8 + 1 unequal charges on the sphere S² with the logarithmic repulsion −ln r

9 classical particles lie on the unit sphere in ℝ³: 8 of kind A with charge q = 1 and 1 of kind B with charge q = 3. A pair at chord distance r has the energy qq′ times −ln r. Enclose the lowest total energy E₀.

Bounds are rounded outwards (lower ones down, upper ones up). Unless stated otherwise, gaps come from the printed bounds, and shares of the gap are rounded so that they add up.

With t = x·y = 1 − r²/2, two unit charges have f(t) = −½ ln(2 − 2t). The zonal polynomials of S² are P₁ = t, P₂ = (3t² − 1)/2, P₃ = (5t³ − 3t)/2, P₄ = (35t⁴ − 30t² + 3)/8, … By the addition theorem, Σ_ij z_i z_j P_k(t_ij) ≥ 0 for any weights z.

First take z = q. Then any h = Σ c_k P_k ≤ f with c₁, c₂, … ≥ 0 gives E₀ ≥ [121c₀ − 17h(1)]/2, as Σq = 11 and Σq² = 17. That is the Delsarte–Yudin problem for M = 121/17 ≈ 7.118 equal particles. If their low multipoles vanished, a particle's partners would have Σ t^j = M⟨t^j⟩ − 1, with the uniform average ⟨t^j⟩, that is −1, 1.3725, −1, 0.4235, … The best h of degree m touches f at the nodes t of their Gauss or Radau rule, with weights w, and proves 8.5 Σ w f. The table uses the unrounded t and w.
m | t (w) | f(t) | lower bound
1 | −0.163 (6.12) | −0.4223 | −21.96
2 | −1 (1.35), 0.073 (4.77) | −0.6931, −0.3088 | −20.459
3 | −0.792 (2.04), 0.151 (4.08) | −0.6383, −0.2648 | −20.244

A single h touches f at the same t for all pairs, whatever their charges. Instead give pairs of the kinds a and b their own h_ab = c_ab + Σ G_k[a, b] P_k ≤ f. If the matrices G_k are positive semidefinite, each multipole term T_k = ½ Σ_ij q_i q_j G_k[a_i, a_j] P_k(t_ij) is nonnegative, and E is a constant plus Σ_pairs qq′(f − h_ab) + Σ T_k. A certificate of degree 3, checked in interval arithmetic, is
h_AA = −0.2513 + 0.6013 P₁ + 0.2055 P₂ + 0.0613 P₃
h_AB = −0.29765 + 0.4896 P₁ + 0.1003 P₂ + 0.0062 P₃
The lone B has no pair of its own, and G_k[B, B] = 0.3987, 0.049, 0.0007. The G_k pass an exact positivity test, with determinants 3.0×10⁻⁵, 9.4×10⁻⁶, 4.5×10⁻⁶. The constant is qq′c_ab for each pair, less ½q² Σ_k G_k[a, a] for each particle:
E₀ ≥ 28 × (−0.2513) + 24 × (−0.29765) − 4 × 0.8681 − 4.5 × 0.4484 = −19.6702.

Semidefinite programs give the best certificates. The middle columns are the dual optimum's nearest shell with at least 0.05 partners, as t (partners), and are uncertified.
degree | A around A | A around B | lower bound | seconds
1 | −0.04 (7) | −0.3 (8) | −21.72 | 0.07
2 | 0.251 (5.43) | −0.18 (6.68) | −20.091 | 0.1
3 | 0.39 (4.14) | −0.135 (6.43) | −19.669 | 0.1
4 | 0.413 (3.79) | −0.038 (5.28) | −19.5781 | 0.2
7 | 0.414 (3.78) | −0.039 (5.28) | −19.5777 | 0.3
14 | 0.415 (3.77) | −0.04 (5.3) | −19.5774 | 0.8

The best of 800 numerical descents (point group C2v) has its nearest pairs in these ranges (up to four in a row).
pairs | t (partners) | energy of all such pairs
A around A | 0.52 (1.25), 0.41 to 0.4 (1.5), 0.28 (1), −0.4 to −0.41 (1.5) | −8.47719
A around B | −0.002 (4), −0.32 (2), −0.87 (2) | −11.05326
So −19.5774 ≤ E₀ ≤ −19.5304. Relative to the correlation energy (the 9.487 saved over random positions), the gap is 7.5% with a single h of degree 3, and with matrices 23% at degree 1, 5.9% at 2, 1.5% at 3, 0.50% at 4, 0.50% at 7 and 0.50% at 14.

From unrounded values, the last gap comes from f − h on AA pairs (32%), f − h on AB pairs (19%), T₄ (18%), T₂ (15%) and other terms, each no larger (16% in all). In the degree-14 certificate, the top eigenvectors of G₁, G₂, …, times the charges, weight a B 2.4, 1.33, −0.01, −1.41 times as much as an A, against the charge ratio 3.